Bounds from the relative motion of a pair: 5 electrons (4 up, 1 down) in a 3D trap at coupling 4

In the 3D continuum and in oscillator units, 5 electrons (4 up, 1 down) have H = Σ (pᵢ² + rᵢ²)/2 + Σ 4/rᵢⱼ, with ten pairs. Bound the lowest energy E.

Final and intermediate bounds are rounded outwards (lower ones down, upper ones up), with their coefficients rounded in the safe direction. Gaps come from the printed bounds.

1. Hall and Post's identity. Σ pᵢ² = ((Σ pᵢ)² + Σ (pᵢ − pⱼ)²)/5, and the same holds for positions. So H is the centre of mass, at 3/2, plus 2/5 of a sum over pairs of h = −∇² + r²/4 + 10/r. Total spin at least 3/2 makes at least 3·5·3/8 + 15/8 = 15/2 of the 10 pairs triplets on average, and those are odd in r. Odd levels lie higher, so that least number is the worst case.

2. The pair. If φu > 0 and Q = r(h − ε)(φu)/φ ≥ 0, then h ≥ ε at that angular momentum, by Barta's inequality. The polynomial u is the series solution of Q = 0, cut off and rounded down.
Even pairs are lowest at ℓ = 0.
ε = 6.0, φ = exp(−0.12r²): Q = −ru″ − (2 − 0.48r²)u′ + (10 − 5.28r + 0.1924r³)u.
Then u = 1 + 5r gives Q ≥ 44.7r − 24r² + 0.192r³ + 0.962r⁴ ≥ r(r − 2.82)²(5.617 + 0.962r), term by term.
ε = 6.15, φ = exp(−0.16r²): Q = −ru″ − (2 − 0.64r²)u′ + (10 − 5.19r + 0.1476r³)u.
Then u = 1 + 5r + 7.4r² gives Q ≥ 0.41r + 51.2r² − 28.8r³ + 0.738r⁴ + 1.09r⁵ ≥ r²(r − 2.751)²(6.7351 + 1.09r), term by term.
ε = 6.33, φ = exp(−0.21r²): Q = −ru″ − (2 − 0.84r²)u′ + (10 − 5.07r + 0.0736r³)u.
Then u = 1 + 5r + 7.48r² + 4.47r³ gives Q ≥ 0.05r + 0.01r² + 19.41r³ − 11.04r⁴ + 0.5505r⁵ + 0.3289r⁶ ≥ r³(r − 2.834)²(2.4147 + 0.3289r), term by term.
Odd pairs are lowest at ℓ = 1.
ε = 6.43, φ = r·exp(−0.165r²): Q = −ru″ − (4 − 0.66r²)u′ + (10 − 4.78r + 0.1411r³)u.
Then u = 1 + 2.5r gives Q ≥ 20.2r − 10.3r² + 0.141r³ + 0.352r⁴ ≥ r(r − 2.993)²(2.2480 + 0.352r), term by term.
ε = 6.58, φ = r·exp(−0.205r²): Q = −ru″ − (4 − 0.82r²)u′ + (10 − 4.53r + 0.0819r³)u.
Then u = 1 + 2.5r + 2.04r² gives Q ≥ 0.07r + 11.12r² − 5.814r³ + 0.2047r⁴ + 0.1670r⁵ ≥ r²(r − 3.023)²(1.2143 + 0.1670r), term by term.
ε = 6.670, φ = r·exp(−0.235r²): Q = −ru″ − (4 − 0.94r²)u′ + (10 − 4.32r + 0.0291r³)u.
Then u = 1 + 2.5r + 2.068r² + 0.6794r³ gives Q ≥ 0.0008r² + 1.7771r³ − 0.94635r⁴ + 0.060178r⁵ + 0.019770r⁶ ≥ r³(r − 3.11)²(0.1831 + 0.019770r), term by term.
The first polynomials give E ≥ 3/2 + 6.0 + 3·6.43 = 26.79, and the last E ≥ 3/2 + 6.33 + 3·6.670 = 27.84.

3. A trial state. Fill the unit oscillator's orbitals, labelled by Cartesian quanta: (0,0,0) (1,0,0) (0,1,0) (0,0,1) for spin up; (0,0,0) for spin down. The pair distribution follows from the form factors ⟨a|e^(ik·r)|b⟩, quoted without e^(−x/2), where x = k²/2. Each mode contributes the Laguerre polynomial Lₙ(y) on the diagonal, and the squared modulus (m!/n!)y^(n−m)[Lₘ^(n−m)(y)]² between m < n quanta, with y half the square of that component of k. The squared form factors between different orbitals average to x/3 for (0,0,0)(1,0,0), (0,0,0)(0,1,0), (0,0,0)(0,0,1); x²/15 for (1,0,0)(0,1,0), (1,0,0)(0,0,1), (0,1,0)(0,0,1).
Averaged over directions, the square of the diagonal form factors' sum is 25 − 10x + x².
Exchange removes the sum of all squared moduli, 4 + x² (spin up) and 1 (spin down).
Halving the rest, Σ⟨e^(ik·rᵢⱼ)⟩ = (10 − 5x)e^(−x). By Fourier transformation, xʲe^(−x) adds to ⟨rˢ⟩ the Gaussian's value times (−s/2)(1 − s/2)…(j − 1 − s/2).
In Σ⟨1/rᵢⱼ⟩ the powers of x count as 1, 1/2 times √(2/π), which gives (10 − 5/2)·√(2/π) ≤ 5.9842.
No particle can lose a quantum, so the centre of mass is in its ground state, and the relative motion has the oscillator energy 3 + 6 = 9, half of it kinetic.

4. The upper bound. Stretching only the relative coordinates by t gives ⟨H⟩ ≤ 3/2 + 9/(2t²) + 9t²/2 + 23.937/t. At t = 1.5, E ≤ 29.59.

Result: 27.84 ≤ E ≤ 29.59. Relative to the trial energy's rise above the free level, 29.59 − 21/2 = 19.09, the gaps are 14.7% (first polynomial) and 9.2% (last polynomial). The pair's numerical solution, which guided each ε, would raise 27.84 to 28.01 (uncertified).

Second case. 5 electrons (4 up, 1 down) have H = Σ (pᵢ² + rᵢ²)/2 + Σ 6/rᵢⱼ, with ten pairs.

1. Hall and Post's identity. Σ pᵢ² = ((Σ pᵢ)² + Σ (pᵢ − pⱼ)²)/5, and the same holds for positions. So H is the centre of mass, at 3/2, plus 2/5 of a sum over pairs of h = −∇² + r²/4 + 15/r. Total spin at least 3/2 makes at least 3·5·3/8 + 15/8 = 15/2 of the 10 pairs triplets on average, and those are odd in r.

2. The pair.
Even pairs are lowest at ℓ = 0.
ε = 7.6, φ = exp(−0.1r²): Q = −ru″ − (2 − 0.4r²)u′ + (15 − 7r + 0.21r³)u.
Then u = 1 + 7.5r gives Q ≥ 105r − 49.5r² + 0.21r³ + 1.57r⁴ ≥ r(r − 3.20)²(10.25 + 1.57r), term by term.
ε = 7.92, φ = exp(−0.175r²): Q = −ru″ − (2 − 0.7r²)u′ + (15 − 6.87r + 0.1275r³)u.
Then u = 1 + 7.5r + 17.6r² + 18.1r³ gives Q ≥ 0.03r + 0.525r² + 175.3r³ − 85.39r⁴ + 2.244r⁵ + 2.307r⁶ ≥ r³(r − 3.204)²(17.027 + 2.307r), term by term.
ε = 8.04, φ = exp(−0.21r²): Q = −ru″ − (2 − 0.84r²)u′ + (15 − 6.78r + 0.0736r³)u.
Then u = 1 + 7.5r + 17.6r² + 18.2r³ + 9.16r⁴ gives Q ≥ 0.12r + 1.05r² + 0.1136r³ + 60.42r⁴ − 30.04r⁵ + 1.339r⁶ + 0.6741r⁷ ≥ r⁴(r − 3.25)²(5.720 + 0.6741r), term by term.
Odd pairs are lowest at ℓ = 1.
ε = 7.9, φ = r·exp(−0.115r²): Q = −ru″ − (4 − 0.46r²)u′ + (15 − 6.75r + 0.1971r³)u.
Then u = 1 + 3.7r gives Q ≥ 0.2 + 48.7r − 23.3r² + 0.197r³ + 0.729r⁴ ≥ r(r − 3.176)²(4.8276 + 0.729r), term by term.
ε = 8.13, φ = r·exp(−0.18r²): Q = −ru″ − (4 − 0.72r²)u′ + (15 − 6.33r + 0.1204r³)u.
Then u = 1 + 3.75r + 4.99r² gives Q ≥ 0.02r + 53.81r² − 24.29r³ + 0.4515r⁴ + 0.6007r⁵ ≥ r²(r − 3.43)²(4.572 + 0.6007r), term by term.
ε = 8.22, φ = r·exp(−0.2r²): Q = −ru″ − (4 − 0.8r²)u′ + (15 − 6.22r + 0.09r³)u.
Then u = 1 + 3.75r + 5.00r² + 3.03r³ gives Q ≥ 0.03r + 0.135r² + 22.44r³ − 11.24r⁴ + 0.45r⁵ + 0.2727r⁶ ≥ r³(r − 3.198)²(2.1941 + 0.2727r), term by term.
The first polynomials give E ≥ 3/2 + 7.6 + 3·7.9 = 32.8, and the last E ≥ 3/2 + 8.04 + 3·8.22 = 34.2.

3. A trial state. As in the last case.

4. The upper bound. Stretching only the relative coordinates by t gives ⟨H⟩ ≤ 3/2 + 9/(2t²) + 9t²/2 + 35.906/t. At t = 1.66, E ≤ 37.17.

Result: 34.2 ≤ E ≤ 37.17. Relative to the trial energy's rise above the free level, 37.17 − 21/2 = 26.67, the gaps are 16.4% (first polynomial) and 11.1% (last polynomial). The pair's numerical solution would raise 34.2 to 34.65 (uncertified).

Third case. 5 electrons (4 up, 1 down) have H = Σ (pᵢ² + rᵢ²)/2 + Σ 10/rᵢⱼ, with ten pairs.

1. Hall and Post's identity. Σ pᵢ² = ((Σ pᵢ)² + Σ (pᵢ − pⱼ)²)/5, and the same holds for positions. So H is the centre of mass, at 3/2, plus 2/5 of a sum over pairs of h = −∇² + r²/4 + 25/r. Total spin at least 3/2 makes at least 3·5·3/8 + 15/8 = 15/2 of the 10 pairs triplets on average, and those are odd in r.

2. The pair.
Even pairs are lowest at ℓ = 0.
ε = 10.3, φ = exp(−0.05r²): Q = −ru″ − (2 − 0.2r²)u′ + (25 − 10r + 0.24r³)u.
Then u = 1 + 12r gives Q ≥ 1 + 290r − 118r² + 0.24r³ + 2.88r⁴ ≥ r(r − 3.67)²(21.37 + 2.88r), term by term.
ε = 10.6, φ = exp(−0.115r²): Q = −ru″ − (2 − 0.46r²)u′ + (25 − 9.91r + 0.1971r³)u.
Then u = 1 + 12.5r + 50.4r² gives Q ≥ 0.19r + 1141r² − 452.9r³ + 2.463r⁴ + 9.933r⁵ ≥ r²(r − 3.817)²(78.291 + 9.933r), term by term.
ε = 10.82, φ = exp(−0.165r²): Q = −ru″ − (2 − 0.66r²)u′ + (25 − 9.83r + 0.1411r³)u.
Then u = 1 + 12.5r + 50.4r² + 95.4r³ + 97.8r⁴ gives Q ≥ 0.27r + 0.575r² + 0.2371r³ + 1697r⁴ − 696.1r⁵ + 13.46r⁶ + 13.79r⁷ ≥ r⁴(r − 3.790)²(117.98 + 13.79r), term by term.
Odd pairs are lowest at ℓ = 1.
ε = 10.7, φ = r·exp(−0.11r²): Q = −ru″ − (4 − 0.44r²)u′ + (25 − 9.6r + 0.2016r³)u.
Then u = 1 + 6.2r gives Q ≥ 0.2 + 145r − 56.8r² + 0.201r³ + 1.24r⁴ ≥ r(r − 3.854)²(9.7589 + 1.24r), term by term.
ε = 10.97, φ = r·exp(−0.165r²): Q = −ru″ − (4 − 0.66r²)u′ + (25 − 9.32r + 0.1411r³)u.
Then u = 1 + 6.25r + 14.69r² + 17.39r³ gives Q ≥ 0.03r + 0.105r² + 317.37r³ − 126.77r⁴ + 2.0727r⁵ + 2.4537r⁶ ≥ r³(r − 3.878)²(21.103 + 2.4537r), term by term.
ε = 11.18, φ = r·exp(−0.23r²): Q = −ru″ − (4 − 0.92r²)u′ + (25 − 8.88r + 0.0384r³)u.
Then u = 1 + 6.25r + 14.73r² + 17.69r³ + 12.09r⁴ + 4.855r⁵ + 1.093r⁶ gives Q ≥ 0.07r + 0.08r² + 0.0692r³ + 0.0272r⁴ + 0.050632r⁵ + 7.2248r⁶ − 3.2083r⁷ + 0.18643r⁸ + 0.041971r⁹ ≥ r⁶(r − 3.780)²(0.50373 + 0.041971r), term by term.
The first polynomials give E ≥ 3/2 + 10.3 + 3·10.7 = 43.9, and the last E ≥ 3/2 + 10.82 + 3·11.18 = 45.86.

3. A trial state. As in the last case.

4. The upper bound. Stretching only the relative coordinates by t gives ⟨H⟩ ≤ 3/2 + 9/(2t²) + 9t²/2 + 59.842/t. At t = 1.93, E ≤ 50.48.

Result: 45.86 ≤ E ≤ 50.48. Relative to the trial energy's rise above the free level, 50.48 − 21/2 = 39.98, the gaps are 16.5% (first polynomial) and 11.6% (last polynomial). The pair's numerical solution would raise 45.86 to 46.19 (uncertified).